Frustrating spins 1 on a polyhedron of 6 triangles and 4 quadrilaterals

All 9 sites have spin s = 1. H = Σ J Sᵢ·Sⱼ over 17 bonds:
J = 1 on 1–2, 1–4, 1–5, 2–3, 2–9, 3–4, 3–8, 4–6, 5–6, 5–9, 7–8, 8–9
J = x on 2–8, 3–7, 4–5, 6–7, 7–9
As x rises from 0, bound the first point x* at which the ground state's total spin changes.

Bounds are rounded outwards (lower ones down, upper ones up), and the intercepts and slopes of the states' lines are rounded up. Percentages come from the printed bounds.

Write H = A + xB. For x ≤ 0, Lieb–Mattis applies to the sublattices {1,3,6,7,9} and {2,4,5,8}, of spins 5×1 = 5 and 4×1 = 4, so S = 1. Let E be the lowest energy with S = 1, and F that of the other 9 sectors. Certified diagonalization (0.4 s) gives, at x = 0:
S | multiplets | energy ≥ | slope ⟨B⟩ ≤
0 | 232 | −14.567 | 0.876
1 | 603 | −15.420 | 4.343
2 | 750 | −14.273 | 4.248
3 | 672 | −12.505 | 4.213
4 | 468 | −10.103 | 4.214
The 5 sectors left out have energy ≥ −7.046.

Split B into solvable pieces, with S(…) summing spins:
  S₇·S(3,6,9) ≥ −1×(3 + 1) = −4
  S₂·S₈ ≥ −1×(1 + 1) = −2
  S₄·S₅ ≥ −1×(1 + 1) = −2
So B ≥ −4 − 2 − 2 = −8. By Weyl, F ≥ −14.567 − 8x while E's state at x = 0 gives E ≤ −15.419 + 4.343x, so x* ≥ 0.852/12.343 ≥ 0.0690.

E and F are concave, so they lie above their chords and below their states' lines ⟨A⟩ + x⟨B⟩. The spin holds while one of E's lines is under F's chords, and has changed once one of F's lines is under E's chords. A coarse scan first finds the spin changed at x = 0.5, so start there.
x = 0.5: E ≥ −13.902 with line −14.058 + 0.313x, and F ≥ −14.484 (S = 0) with line −14.115 − 0.735x.
  −15.419 + 4.343x minus F's chord is −0.852 at 0 and 1.2365 at 0.5, so x* ≥ 0.5×0.852/2.0885 ≥ 0.20.
  −14.115 − 0.735x minus E's chord is 1.305 at 0 and −0.5805 at 0.5, so x* ≤ 0.5×1.305/1.8855 ≤ 0.35.
x = 0.3: E ≥ −14.255 with line −15.169 + 3.048x, and F ≥ −14.421 (S = 0) with line −14.438 + 0.059x.
  −15.169 + 3.048x minus F's chord is −0.602 at 0 and 0.1664 at 0.3, so x* ≥ 0.3×0.602/0.7684 ≥ 0.235.
  −14.438 + 0.059x minus E's chord is 0.982 at 0 and −0.1653 at 0.3, so x* ≤ 0.3×0.982/1.1473 ≤ 0.257.
x = 0.25: E ≥ −14.4183 with line −15.2834 + 3.4608x, and F ≥ −14.4278 (S = 0) with line −14.4815 + 0.2151x.
  −15.2834 + 3.4608x minus F's chord is −0.7164 at 0 and 0.0096 at 0.25, so x* ≥ 0.25×0.7164/0.726 ≥ 0.2466.
  −14.4815 + 0.2151x minus E's chord is 0.9385 at 0 and −0.009425 at 0.25, so x* ≤ 0.25×0.9385/0.947925 ≤ 0.2476.
x = 0.247: E ≥ −14.4287 with line −15.2885 + 3.4816x, and F ≥ −14.4285 (S = 0) with line −14.4837 + 0.2241x.
  [0, 0.247] is safe: at worst, at 0.247, −14.42858 < −14.42850.
  −15.2834 + 3.4608x minus F's chord is −0.0000824 at 0.247 and 0.0096 at 0.25, so x* ≥ 0.247 + 0.003×0.0000824/0.0096824 ≥ 0.2470.
  −14.4815 + 0.2151x minus E's chord is 0.0003297 at 0.247 and −0.009425 at 0.25, so x* ≤ 0.247 + 0.003×0.0003297/0.0097547 ≤ 0.2472.

So 0.2470 ≤ x* ≤ 0.2472. The width is 0.081% of the lower end, and Weyl's bound reached 28% of that end. To first order in x, S = 0 would cross at (−14.567 + 15.42)/(4.343 − 0.876) ≈ 0.246. Classical spins start to cant near 0.198. Further diagonalization finds a ground state with S = 0 at x = 0.248, 0.5, 1 and 1.5; S = 2 at x = 2 and 3; S = 3 at x = 5 and 10.